²³Na in the d5/2–s1/2–d3/2 shell model with pairing and quadrupole forces, spin 7/2

²³Na is modelled as three protons and four neutrons outside an inert ¹⁶O core, in the finite basis of the orbits 0d5/2, 1s1/2 and 0d3/2 at ε = 0, 0.9 and 5.1 MeV. They interact only through isovector pairing of time-reversed states, with G = 0.8 MeV (so that a J = 0 pair in one orbit gains (j + ½)G), and the force −0.4 MeV·(r₁r₂/b²)² P₂(cos θ₁₂) between distinct nucleons, for oscillator orbitals of length b. Bound E, the lowest of the 2,346 levels with spin I = 7/2.

Bounds are rounded outwards (lower ones down, upper ones up). Gaps come from the printed numbers, and each set of other percentages is rounded to sum to 100%, counting any unlisted rest.

Diagonal elements of the interaction V, in MeV:
d5/2–d5/2, J = 0…5: −3.52, −0.74, −0.11, 0.46, 0.56, −0.40
d5/2–s1/2, J = 2, 3: 0.16, −0.80 (T = 0) and −0.16, 0.80 (T = 1)
d5/2–d3/2, J = 1…4: −0.87, 0.30, 0.43, −0.40 (T = 0) and −0.70, −0.08, 0.80, −0.16 (T = 1)
s1/2–s1/2, J = 0, 1: −0.80, 0
s1/2–d3/2, J = 1, 2: −0.80, −0.16 (T = 0) and 0.80, 0.16 (T = 1)
d3/2–d3/2, J = 0…3: −2.58, −0.20, 0.59, −0.20
Between J = 0 pairs in d5/2, s1/2, d3/2, V ≈ [−3.52, −2.77, −2.30; −2.77, −0.80, −2.26; −2.30, −2.26, −2.58].

Average over all determinants of protons (d5/2)³, neutrons (d5/2)⁴. Pair counts times means of the unrounded V, isospin 0 then 1, are 7·(−0.160) + 14·0.064 for d5/2–d5/2. With Σε = 0, this centroid, taken without regard to spin, is −0.22.

H is the sum over 21 pairs of V + (ε₁ + ε₂)/6, whose lowest eigenvalues, with their (J, T), are at least −6.837 (0, 1), −2.146 (1, 0), −1.655 (3, 0) and −1.423 (2, 1). So E ≥ 21·(−6.837) ≥ −143.58. By Sasaki's bound one pair state holds at most (7 − 1)/2 = 3 pairs, so filling the multiplets gives E ≥ 9·(−6.837) + 9·(−2.146) + 3·(−1.655) ≥ −85.82.

Minimizing ⟨H⟩ over two-body density matrices that obey necessary conditions gives a lower bound. Coupled to good angular momentum, the matrix has 63 entries, with ⟨I²⟩ = 63/4 (which fixes the spin only on average) and ⟨T²⟩ ≥ 3/4. D, Q and G require ⟨O†O⟩ ≥ 0 for O = aa, a†a† and a†a, and T1 and T2 require ⟨O†O + OO†⟩ ≥ 0 for a†a†a† and a†a†a, in blocks labelled by the rank and isospin of O. Where a row's optimum clearly violates a block not yet imposed, one is named.
conditions | blocks, largest size | E ≥ | gap | violated eigenvalue | time
D | 10, 5 | −91.88 | 609% | G(1, 0): −2.3 | 40 ms
DQ | 20, 5 | −91.88 | 609% | G(1, 0): −2.3 | 60 ms
DG | 22, 8 | −26.28 | 102% | T2(1/2, 1/2): −0.17 | 80 ms
DQG | 32, 8 | −26.28 | 102% | T2(1/2, 1/2): −0.17 | 90 ms
+T1 | 45, 22 | −25.79 | 98% | T2(1/2, 1/2): −0.14 | 0.2 s
+T2 | 60, 66 | −19.22 | 47% | – | 1 s
From above, diagonalization (7,653 states, 0.4 s) gives −13.15. So −19.22 ≤ E ≤ −13.15 MeV, with the lower bound from the +T2 row, whose own certificate isn't printed. Gaps to that upper bound are shares of 12.93 MeV, the trial state's gain below the centroid.

In the trial state, the DQG certificate's squares make up its gap of 13.13 MeV (G 72%, D 28%). Of its 12 G blocks, these matter most. Listed, from unrounded values, are the lowest eigenvalue at the DQ optimum, the MeV lost if the block is dropped, its squares' value in the trial state, and the main transitions in its leading square.
block | eigenvalue | loss | value | transitions
(1, 0) | −2.25 | 3.8 | 1.92 | 44% d3/2→d5/2, 35% d3/2→d3/2, 11% s1/2→s1/2
(3, 0) | −1.06 | 2.9 | 2.18 | 47% d5/2→d5/2, 19% d3/2→d5/2, 16% d5/2→s1/2
(1, 1) | −0.80 | 2.1 | 1.32 | 49% d3/2→d5/2, 21% d5/2→d5/2, 18% s1/2→s1/2
(2, 0) | −1.27 | 1.2 | 1.84 | 50% d3/2→s1/2, 25% d3/2→d5/2, 17% s1/2→d3/2
(5, 0) | −0.44 | 0.24 | 1.20 | 100% d5/2→d5/2
(4, 0) | −0.60 | 0.23 | 0.55 | 81% d3/2→d5/2, 19% d5/2→d3/2
(3, 1) | −0.15 | 0.043 | 0.48 | 28% d5/2→s1/2, 27% s1/2→d5/2, 24% d5/2→d5/2

The orbits' occupations (uncertified), and the number of pairs in the fullest J = 0 isotriplet:
optimum | d5/2 | s1/2 | d3/2 | pairs
DQ | 4.00 | 1.80 | 1.20 | 13.67
DQG | 4.61 | 1.54 | 0.85 | 3.16
+T1 | 4.41 | 1.43 | 1.16 | 3.20
+T2 | 5.06 | 1.08 | 0.86 | 2.43
diagonalization | 4.96 | 1.38 | 0.66 | 1.45

The lowest level of each of these spins, with the same H, has these two lower bounds and upper bound:
I | DQG | +T2 | E ≤
1/2 | −27.92 | −21.53 | −14.55
3/2 | −27.64 | −21.28 | −15.77
5/2 | −27.11 | −20.48 | −16.08
7/2 | −26.28 | −19.22 | −13.15
9/2 | −25.02 | −17.51 | −11.90
11/2 | −23.26 | −15.34 | −8.58
13/2 | −21.07 | −12.67 | −7.57
These figures can't order I = 1/2, 3/2, 7/2 or 9/2 against I = 5/2. Above the I = 5/2 level, I = 11/2 lies at 0.74 to 11.90 and I = 13/2 lies at 3.41 to 12.91 MeV.